How much charge puts ClC²²⁺'s 2pπ level at −50?

An electron in ℝ³ has H = −½Δ − λ(17/r_A + 6/r_B) in atomic units, with A and B fixed 0.1 apart. 2pπ is the lowest level with axial angular momentum 1. We enclose the coupling λ at which its energy is −50.

Bounds are rounded outwards (lower ones down, upper ones up), and the denominator ⟨P·WP⟩ is rounded down. Gaps come from the printed bounds.

Put ξ = (r_A+r_B)/0.1, η = (r_B−r_A)/0.1 and ψ = (x+iy)e^(−0.5ξ)P(ξ,η), with AB along z. Times 2r_Ar_B, the equation becomes LP = λWP, with W = 2.3ξ + 1.1η ≥ 1.2 and
LP = −(ξ²−1)(P_ξξ − P_ξ) − 4ξ(P_ξ − 0.5P) − (1−η²)(P_ηη − 0.25P) + 4ηP_η.
L is symmetric for the weight [(ξ²−1)(1−η²)]e^(−ξ), under which ξ and η are independent, with ⟨ξ⟩ = 7/2, ⟨ξ²⟩ = 15, ⟨ξ³⟩ = 155/2, ⟨ξ⁴⟩ = 473, ⟨η²⟩ = 1/5, ⟨η⁴⟩ = 3/35, ⟨η⁶⟩ = 1/21 and ⟨η⁸⟩ = 1/33.

λ is the lowest eigenvalue of this problem, and Temple's bound needs a floor ρ under the second. The values of 1/λ are the eigenvalues of the attraction relative to −½Δ + 50. For one charge Z they are (1/10)Z times 1/2 (once), 1/3, 1/4, …, from hydrogen's levels at m = 1. By Weyl's inequality, the sum's second is at most A's second plus B's first. So 1/λ₂ ≤ (17/10)(1/3) + (3/5)(1/2), and ρ = 15/13 will do. Adding the two top ones already gives λ ≥ 20/23.

L acts as
L(1) = 0.25 + 2ξ − 0.25η²,
L(η) = 4.25η + 2ξη − 0.25η³,
L(η²) = −2 + 10.25η² + 2ξη² − 0.25η⁴,
L(ξ) = −1 − 3.75ξ + 3ξ² − 0.25ξη²,
so P = 100 + ξ + 24η + 5η² has LP = 14 + 196.25ξ + 102η + 3ξ² + 48ξη + 26.25η² + 9.75ξη² − 6η³ − 1.25η⁴ and WP = 230ξ + 110η + 2.3ξ² + 56.3ξη + 26.4η² + 11.5ξη² + 5.5η³.
Then ⟨P·LP⟩/⟨P·WP⟩ ≈ 81111.90/91317.44, the mean, is between 0.88824 and 0.88825, so λ ≤ 0.88825. The residual f = LP − 0.89WP is
14 − 8.45ξ + 4.1η + 0.953ξ² − 2.107ξη + 2.754η² − 0.485ξη² − 10.895η³ − 1.25η⁴.
Averaged over η, f² is about 210.15 − 246.51ξ + 101.48ξ² − 16.291ξ³ + 0.90821ξ⁴, and its exact coefficients give ⟨f²⟩ ≤ 36.7. The variance is at most ⟨f²/W⟩/⟨P·WP⟩, and W ≥ 1.2 puts that under 36.7/(1.2×91317.44) ≤ 0.000335. Temple's bound, mean − variance/(ρ − mean), is λ ≥ 0.88824 − 0.000335/(15/13 − 0.88825) ≥ 0.8869.

Goerisch's device recovers what W ≥ 1.2 wastes: for any polynomial w, ⟨f²/W⟩ ≤ 2⟨fw⟩ − ⟨Ww²⟩ + ⟨(f−Ww)²⟩/1.2. From 30.6 at w = 0, the best w of degrees (0,1) in ξ and η gives 18.9 (λ ≥ 0.88746), (1,2) gives 11.8 (λ ≥ 0.88775), (1,4) gives 10.9 (λ ≥ 0.88779), (2,6) gives 6.19 (λ ≥ 0.88798) and (4,8) gives 4.16 (λ ≥ 0.88806).

At w = 0, dropping any term but the 100 from 100 + ξ + 24η + 5η² leaves [0.815, 0.895] without 24η, [0.8834, 0.8884] without 5η² and [0.8857, 0.8884] without ξ.

Lehmann's method maximizes Temple's bound over all P of given degrees in ξ and η, still with ρ = 15/13. The small w has the same degrees as P, and the large w, which the gap refers to, one more in ξ and two more in η. Each row raises whichever degree turns out to help more.
degrees | λ ≥ (small w) | λ ≥ (large w) | λ ≤ | gap/λ | time
(0,0) | 0.814 | 0.875 | 0.895 | 2.3% | 3 ms
(0,1) | 0.8830 | 0.8869 | 0.8885 | 0.18% | 6 ms
(0,2) | 0.88671 | 0.88768 | 0.88834 | 0.074% | 7 ms
(1,2) | 0.88781 | 0.88803 | 0.88821 | 0.020% | 20 ms
(2,2) | 0.888045 | 0.888130 | 0.888194 | 0.0072% | 40 ms
(3,2) | 0.888111 | 0.888162 | 0.888191 | 0.0033% | 70 ms
(4,2) | 0.888133 | 0.888173 | 0.888191 | 0.0020% | 0.1 s
(4,3) | 0.8881753 | 0.8881815 | 0.8881893 | 0.00088% | 0.2 s
(5,3) | 0.8881832 | 0.8881858 | 0.8881891 | 0.00037% | 0.3 s

By scaling, charges 17 and 6 at the distance 0.1λ have the energy (−50)/λ². By the virial theorem, distance times energy falls as they part, so ClC²²⁺ at 0.1 has 2pπ below (−50)/0.88819 ≤ −56.29.